Testing a trial state with one node for a Coulomb-plus-quadratic potential on the half-line

(a) A particle on the half-line x > 0, with ψ(0) = 0, has H = −d²/dx² + V with V = x²/2 + 1/x (ħ²/2m = 1). E₀ < E₁ < … are its levels. Writing ψ = xf(x) makes f a radial function in 3 dimensions, with ∇²f = f″ + 2f′/x and weight x². The state f = (x − 3/2)φ with φ = e^(−x) has as many nodes as the eigenfunction of E₁, and mean energy C. Prove or refute the claim E₁ ≤ C.
(b) As in (a), with V = x² + 1/x and f = (x − 6/5)φ.
(c) As in (a), with V = 4x² + 1/x, f = (x − 4/5)φ and φ = e^(−2x).

Bounds are rounded outwards (lower ones down, upper ones up), and C is rounded towards E₁. Gaps and percentages come from the rounded numbers as printed.

(a) The variational principle covers the trial state only if it is orthogonal to the exact lowest state. Here f′/φ = 5/2 − x. Averaging over the normalized φ², ⟨xⁿ⁺¹⟩/⟨xⁿ⟩ = (n + 3)/2, so ⟨1/x⟩ = 1, ⟨x⟩ = 3/2, ⟨x²⟩ = 3, ⟨x³⟩ = 15/2 and ⟨x⁴⟩ = 45/2. Then
  norm = ⟨x² − 3x + 9/4⟩ = 3 − 9/2 + 9/4 = 3/4
  kinetic = ⟨x² − 5x + 25/4⟩ = 3 − 15/2 + 25/4 = 7/4
  potential = ⟨x⁴/2 − 3x³/2 + 9x²/8 + x − 3 + 9/(4x)⟩ = 45/4 − 45/4 + 27/8 + 3/2 − 3 + 9/4 = 33/8
so C = (7/4 + 33/8)/(3/4) = 47/6 > 7.83.

The harmonic potential V₀ = 4x²/9 has levels eₙ = (2/3)(4n + 3). Since
  x(V − V₀ − 5/7) = x³/18 − 5x/7 + 1 = (x − 2)²(x/18 + 47/252) + (1/28)(x − 8/3)² ≥ 0
min–max gives E₁ ≥ 14/3 + 5/7 = 113/21.

A second Ritz value is always an upper bound. Take φ = x^(3/2) e^(−2x) and the orthogonal χ = (x − 3/2)φ. Matrix elements are taken as (g, Hh) = ∫(g′h′ + Vgh). Averaging over the normalized φ², ⟨xⁿ⁺¹⟩/⟨xⁿ⟩ = (n + 6)/4, so ⟨1/x²⟩ = 4/5, ⟨1/x⟩ = 4/5, ⟨x⟩ = 3/2, ⟨x²⟩ = 21/8, ⟨x³⟩ = 21/4 and ⟨x⁴⟩ = 189/16. Then
  (φ, Hφ) = ⟨x²/2 + 4 − 5/x + 9/(4x²)⟩ = 21/16 + 4 − 4 + 9/5 = 249/80
  (φ, Hχ) = ⟨x³/2 − 3x²/4 + 4x − 13 + 45/(4x) − 27/(8x²)⟩ = 21/8 − 63/32 + 6 − 13 + 9 − 27/10 = −7/160
  (χ, Hχ) = ⟨x⁴/2 − 3x³/2 + 41x²/8 − 21x + 145/4 − 45/(2x) + 81/(16x²)⟩ = 189/32 − 63/8 + 861/64 − 63/2 + 145/4 − 18 + 81/20 = 731/320
  ‖χ‖² = ⟨x² − 3x + 9/4⟩ = 21/8 − 9/2 + 9/4 = 3/8
The Ritz values solve (E − 249/80)(E − 731/120) = 49/9600, so E₀ ≤ 2209/480 − √((143/96)² + 49/9600) < 3.12 and E₁ ≤ 2209/480 + √((143/96)² + 49/9600) < 6.10. That is less than C, so the claim is true here.

So 5.38 ≤ E₁ ≤ 6.10, a gap of 27% of the spacing E₁ − E₀ (2.71). Numerically (uncertified) E₁ ≈ 5.710. On the same scale the lower bound misses it by 12%, and the upper by 14%.

(b) Here f′/φ = 11/5 − x. Averaging over the normalized φ², ⟨xⁿ⁺¹⟩/⟨xⁿ⟩ = (n + 3)/2, so ⟨1/x⟩ = 1, ⟨x⟩ = 3/2, ⟨x²⟩ = 3, ⟨x³⟩ = 15/2 and ⟨x⁴⟩ = 45/2. Then
  norm = ⟨x² − 12x/5 + 36/25⟩ = 3 − 18/5 + 36/25 = 21/25
  kinetic = ⟨x² − 22x/5 + 121/25⟩ = 3 − 33/5 + 121/25 = 31/25
  potential = ⟨x⁴ − 12x³/5 + 36x²/25 + x − 12/5 + 36/(25x)⟩ = 45/2 − 18 + 108/25 + 3/2 − 12/5 + 36/25 = 234/25
so C = (31/25 + 234/25)/(21/25) = 265/21 > 12.61.

The harmonic potential V₀ = 225x²/256 has levels eₙ = (15/16)(4n + 3). Since
  x(V − V₀ − 23/25) = 31x³/256 − 23x/25 + 1 = (x − 8/5)²(31x/256 + 31/80) + x/100 + 1/125 ≥ 0
min–max gives E₁ ≥ 105/16 + 23/25 = 2993/400.

Take φ = x² e^(−5x/2) and the orthogonal χ = (x − 7/5)φ. Averaging over the normalized φ², ⟨xⁿ⁺¹⟩/⟨xⁿ⟩ = (n + 7)/5, so ⟨1/x²⟩ = 5/6, ⟨1/x⟩ = 5/6, ⟨x⟩ = 7/5, ⟨x²⟩ = 56/25, ⟨x³⟩ = 504/125 and ⟨x⁴⟩ = 1008/125. Then
  (φ, Hφ) = ⟨x² + 25/4 − 9/x + 4/x²⟩ = 56/25 + 25/4 − 15/2 + 10/3 = 1297/300
  (φ, Hχ) = ⟨x³ − 7x²/5 + 25x/4 − 81/4 + 93/(5x) − 28/(5x²)⟩ = 504/125 − 392/125 + 35/4 − 81/4 + 31/2 − 14/3 = 86/375
  (χ, Hχ) = ⟨x⁴ − 14x³/5 + 821x²/100 − 63x/2 + 1069/20 − 861/(25x) + 196/(25x²)⟩ = 1008/125 − 7056/625 + 11494/625 − 441/10 + 1069/20 − 287/10 + 98/15 = 17611/7500
  ‖χ‖² = ⟨x² − 14x/5 + 49/25⟩ = 56/25 − 98/25 + 49/25 = 7/25
The Ritz values solve (E − 1297/300)(E − 17611/2100) = 7396/39375, so E₀ ≤ 2669/420 − √((711/350)² + 7396/39375) < 4.28 and E₁ ≤ 2669/420 + √((711/350)² + 7396/39375) < 8.44. That is less than C, so the claim is true here.

So 7.48 ≤ E₁ ≤ 8.44, a gap of 25% of the spacing E₁ − E₀ (3.85). Numerically (uncertified) E₁ ≈ 7.910. On the same scale the lower bound misses it by 11%, and the upper by 14%.

(c) Here f′/φ = 13/5 − 2x. Averaging over the normalized φ², ⟨xⁿ⁺¹⟩/⟨xⁿ⟩ = (n + 3)/4, so ⟨1/x⟩ = 2, ⟨x⟩ = 3/4, ⟨x²⟩ = 3/4, ⟨x³⟩ = 15/16 and ⟨x⁴⟩ = 45/32. Then
  norm = ⟨x² − 8x/5 + 16/25⟩ = 3/4 − 6/5 + 16/25 = 19/100
  kinetic = ⟨4x² − 52x/5 + 169/25⟩ = 3 − 39/5 + 169/25 = 49/25
  potential = ⟨4x⁴ − 32x³/5 + 64x²/25 + x − 8/5 + 16/(25x)⟩ = 45/8 − 6 + 48/25 + 3/4 − 8/5 + 32/25 = 79/40
so C = (49/25 + 79/40)/(19/100) = 787/38 > 20.71.

The harmonic potential V₀ = 361x²/100 has levels eₙ = (19/10)(4n + 3). Since
  x(V − V₀ − 11/8) = 39x³/100 − 11x/8 + 1 = (x − 1)²(39x/100 + 191/2400) + (1681/2400)(x − 47/41)² ≥ 0
min–max gives E₁ ≥ 133/10 + 11/8 = 587/40.

Take φ = x² e^(−4x) and the orthogonal χ = (x − 7/8)φ. Averaging over the normalized φ², ⟨xⁿ⁺¹⟩/⟨xⁿ⟩ = (n + 7)/8, so ⟨1/x²⟩ = 32/15, ⟨1/x⟩ = 4/3, ⟨x⟩ = 7/8, ⟨x²⟩ = 7/8, ⟨x³⟩ = 63/64 and ⟨x⁴⟩ = 315/256. Then
  (φ, Hφ) = ⟨4x² + 16 − 15/x + 4/x²⟩ = 7/2 + 16 − 20 + 128/15 = 241/30
  (φ, Hχ) = ⟨4x³ − 7x²/2 + 16x − 33 + 153/(8x) − 7/(2x²)⟩ = 63/16 − 49/16 + 14 − 33 + 51/2 − 112/15 = −11/120
  (χ, Hχ) = ⟨4x⁴ − 7x³ + 305x²/16 − 51x + 109/2 − 1407/(64x) + 49/(16x²)⟩ = 315/64 − 441/64 + 2135/128 − 357/8 + 109/2 − 469/16 + 98/15 = 3469/1920
  ‖χ‖² = ⟨x² − 7x/4 + 49/64⟩ = 7/8 − 49/32 + 49/64 = 7/64
The Ritz values solve (E − 241/30)(E − 3469/210) = 121/1575, so E₀ ≤ 1289/105 − √((297/70)² + 121/1575) < 8.03 and E₁ ≤ 1289/105 + √((297/70)² + 121/1575) < 16.53. That is less than C, so the claim is true here.

So 14.67 ≤ E₁ ≤ 16.53, a gap of 24% of the spacing E₁ − E₀ (7.78). Numerically (uncertified) E₁ ≈ 15.299. On the same scale the lower bound misses it by 8.1%, and the upper by 16%.